The magnetization curve of the spin-2 XX chain with single-ion anisotropy

Each site n ∈ ℤ has a spin Sₙ of length 2 (ħ = 1), and

H = H₀ − h Sᶻ_total, with H₀ = Σₙ [SˣₙSˣₙ₊₁ + SʸₙSʸₙ₊₁ − (Sᶻₙ)²].

Bound M, the ground state's Sᶻ per site, for h ≥ 0.

Bounds on energies, M and h are rounded outwards (lower ones down, upper ones up). Widths come from the printed bounds.

Let e(h) be the ground-state energy per site. At h = 0.7, the translates of

K = 0.5 (Sˣ₁Sˣ₂ + Sʸ₁Sʸ₂) + 0.5 (Sˣ₂Sˣ₃ + Sʸ₂Sʸ₃) − 0.25 (Sᶻ₁)² − 0.5 (Sᶻ₂)² − 0.25 (Sᶻ₃)² − 0.15 Sᶻ₁ − 0.4 Sᶻ₂ − 0.15 Sᶻ₃

add up to H. The lowest sectors of K begin at −5.723 for total Sᶻ = 1 (18 states), −5.8 for 2 (15), −5.7 for 3 (10) and −5.6 for 4 (6). So e(0.7) ≥ −5.8.

Below, L ≤ e comes in the same way from clusters of up to five spins, with optimized weights. These are separate certificates, which are not printed, and L(0.7) = −5.694 improves on the bound from K. A matrix-product state with ⟨H₀⟩ ≤ ε and magnetization m (both rounded safely) gives e ≤ U = ε − hm, rounded up. Reversing all spins shows that M ≥ 0 for h > 0. A ground state at h is a trial state at h′, so (h′ − h)M ≤ U(h) − L(h′), and the best h′ on each side gives the last column. A cluster certificate proves M = 2 for h > 1.001.

h | ε | m | U | L | proved M
0 | −5.4059 | 0 | −5.4059 | −5.45 | within ±0.29
0.1 | −5.4011 | 0.0963 | −5.4107 | −5.453 | 0 to 0.40
0.2 | −5.3862 | 0.1949 | −5.4251 | −5.47 | 0 to 0.49
0.3 | −5.3605 | 0.2976 | −5.4497 | −5.492 | 0 to 0.59
0.4 | −5.3223 | 0.4066 | −5.4849 | −5.528 | 0.10 to 0.70
0.5 | −5.2696 | 0.5236 | −5.5314 | −5.57 | 0.20 to 0.82
0.6 | −5.1987 | 0.6522 | −5.59 | −5.625 | 0.32 to 0.95
0.7 | −5.1039 | 0.7979 | −5.6624 | −5.694 | 0.46 to 1.10
0.8 | −4.9731 | 0.9718 | −5.7505 | −5.779 | 0.62 to 1.25
0.9 | −4.774 | 1.2052 | −5.8586 | −5.881 | 0.82 to 1.42
1 | −3.99999 | 2 | −5.99999 | −6.00001 | 1.18 to 2
1.1 | −4 | 2 | −6.2 | −6.2 | 2

The trial magnetization rises at every step of this grid until it saturates.

At h = 0.5, the rows 0.2 and 0.7 give (−5.47 + 5.5314)/0.3 ≤ M ≤ (−5.5314 + 5.694)/0.2. That interval depends on the cluster as follows.

cluster | L(0.2) | L(0.7) | M(0.5) | width, as a part of saturation | time
S₁S₂ | −6.00001 | −6.00001 | 0 to 2 | 100% | 0.06 s
S₁S₂S₃ | −5.536 | −5.8 | 0 to 1.35 | 68% | 0.1 s
S₁…S₄ | −5.494 | −5.718 | 0.12 to 0.94 | 41% | 0.6 s
up to 5 spins | −5.47 | −5.694 | 0.20 to 0.82 | 31% | 2 s

The rounded table can't prove an exactly flat plateau, but it limits how wide one can be. A state of magnetization M has ⟨H₀⟩ ≥ L + hM for every row of the first table. To be a ground state it must lie at or below every trial energy, which is possible only between the fields listed here for chosen values of M.

M | ⟨H₀⟩ ≥ | lowest h | highest h
0 | −5.45 | 0 | (−5.3605 + 5.45)/0.2976 ≤ 0.31
1 | −4.979 | (−4.979 + 5.1987)/(1 − 0.6522) ≥ 0.63 | (−4 + 4.979)/(2 − 1) ≤ 0.98